Enclosing the natural occupation numbers of [NH₂CHCHCHNH₂]⁺

C₃H₇N₂⁺ is the planar all-trans zigzag NH₂–CH–CH–CH–NH₂, numbered 1 to 5 in that order. Its chain bonds lie in the yz plane at ±30° to +y, with the even atoms towards +z, and all its angles are 120°. Its bonds, and their symmetric copies, are N1–C2 = 1.33, C2–C3 = 1.40, N–H = 1.01 and C–H = 1.09 Å. Ĥ is the Coulomb Hamiltonian of 6 π electrons (32 more are frozen) in 5 orbitals: π₁² π₂² π₃² of Hartree–Fock (RHF) in cc-pVDZ, and the 2 virtual π combinations closest to the STO-3G space. Its rounded integrals define a finite-basis problem, not the continuum one. Energies are in mEh, with totals counted from E(RHF) = −226.386 Eh. The Fock levels are π₁ −722 (24% each on N1 and N5), π₂ −682 (38% each on N1 and N5), π₃ −506 (48% on C3), π₄ −19 (38% each on C2 and C4) and π₅ 172 (37% on C3). Percentages are uncertified weights of orbitals on atoms and, below, of vectors in excitations i → a of the RHF determinant (only the largest are listed).

ψ is the lowest of 28 ¹A₁ states (in C₂v), and n₁ ≥ … ≥ n₅ are the eigenvalues of its spin-summed one-electron density matrix. Given sharp floors L under its energy and β under the next level, bound them from the energies E and occupations of trial states φ: the normalized Møller–Plesset wavefunctions through a given order. Bounds are rounded outwards. Widths are taken from the printed bounds; other table entries, intermediate steps and diagnostics use unrounded values.

As an exception, sums of occupations come from their rounded bounds. The margin (±) from Weyl's inequality is rounded up.

The second ¹A₁ level (37% π₃ → π₅), rounded down, is β = 351. A verified Cholesky factorization of Ĥ − β plus a rank-one term proves that only ψ lies below it (this step needs the whole matrix, and is not timed below). A converged Temple bound gives L ≈ −29.423. By Eckart, the angle between φ and ψ has sin²θ ≤ (E − L)/(β − L). Half of any orbital's occupation is a probability, sin²α, and no measurement separates two states by more than their angle, so α moves by at most θ. By min–max this holds for each n_k.

Order 2 lies 0.78628 above L, so θ ≤ arcsin √(0.78628/380.423) ≈ 0.04548. Its n₄ = 0.0286 has α = 0.1200, so ψ's lies between 2 sin²(0.1200 − θ) and 2 sin²(0.1200 + θ), in [0.011, 0.055]. Its n₃ = 1.9769 has α = 1.4630, so ψ's lies between 2 sin²(1.4630 − θ) and 2 sin²(1.4630 + θ), in [1.953, 1.993]. Weyl's inequality with the trace distance gives only n₄ = 0.0286 ± 0.0910, which does not even prove it positive. The last column divides by the uncertified true n₄ = 0.0355.
φ | dimension | ms to find φ | E − L | θ ≤ | true θ (uncertified) | n₃ of φ | of ψ | n₄ of φ | of ψ | width/n₄
RHF | 1 | <0.1 | 29.4 | 0.282 | 0.18 | 2 | [1.845, 2] | 0 | [0, 0.155] | 4.4
order 1 | 16 | <0.1 | 3.70 | 0.0988 | 0.077 | 1.9849 | [1.931, 2] | 0.0192 | [0, 0.077] | 2.2
order 2 | 28 | 0.1 | 0.786 | 0.0455 | 0.037 | 1.9769 | [1.953, 1.993] | 0.0286 | [0.011, 0.055] | 1.2
order 3 | 28 | 0.1 | 0.182 | 0.0219 | 0.018 | 1.9740 | [1.963, 1.984] | 0.0324 | [0.022, 0.045] | 0.65
order 4 | 28 | 0.1 | 0.0430 | 0.0107 | 0.0084 | 1.9729 | [1.9677, 1.9776] | 0.0341 | [0.028, 0.040] | 0.34
order 6 | 28 | 0.2 | 0.00232 | 0.00248 | 0.0019 | 1.9721 | [1.9709, 1.9733] | 0.0352 | [0.0338, 0.0365] | 0.076
order 8 | 28 | 0.2 | 0.000112 | 0.000544 | 0.00040 | 1.9719 | [1.97168, 1.97220] | 0.0354 | [0.03512, 0.03571] | 0.017

With order 8's θ ≤ 0.000544:
occupation | φ's natural orbital | in φ | α | in ψ
n₁ | 68% π₁ | 1.98583 | 1.48652 | [1.98564, 1.98602]
n₂ | 100% π₂ | 1.98085 | 1.47280 | [1.98064, 1.98107]
n₃ | 68% π₃ | 1.97194 | 1.45208 | [1.97168, 1.97220]
n₄ | 100% π₄ | 0.03541 | 0.13346 | [0.03512, 0.03571]
n₅ | 100% π₅ | 0.02596 | 0.11418 | [0.02571, 0.02621]

The weak occupations, from n₄ on, add up to [0.0608, 0.0620], while 6 less the others gives [0.0607, 0.0621]. Between 0.02 and 1.98, a common rule for choosing active orbitals, lie n₃ to n₅, and provably no others. Lowering L by 0.1 would widen n₄ to [0.027, 0.045], by 1 to [0.013, 0.068] and by 10 to [0, 0.169].

Varying N1–C2, with new orbitals, order 8 gives:
N1–C2 | E − L | β − L | θ ≤ | n₃ of φ | of ψ | n₄ of φ | of ψ
1.33 Å | 0.000112 | 380 | 0.000544 | 1.9719 (π₃) | [1.97168, 1.97220] | 0.0354 (π₄) | [0.03512, 0.03571]
1.50 Å | 0.000429 | 314 | 0.00117 | 1.9618 (π₃) | [1.9611, 1.9625] | 0.0403 (π₄) | [0.0396, 0.0411]
1.60 Å | 0.000727 | 278 | 0.00162 | 1.9565 (π₁) | [1.9555, 1.9575] | 0.0416 (π₄) | [0.0406, 0.0426]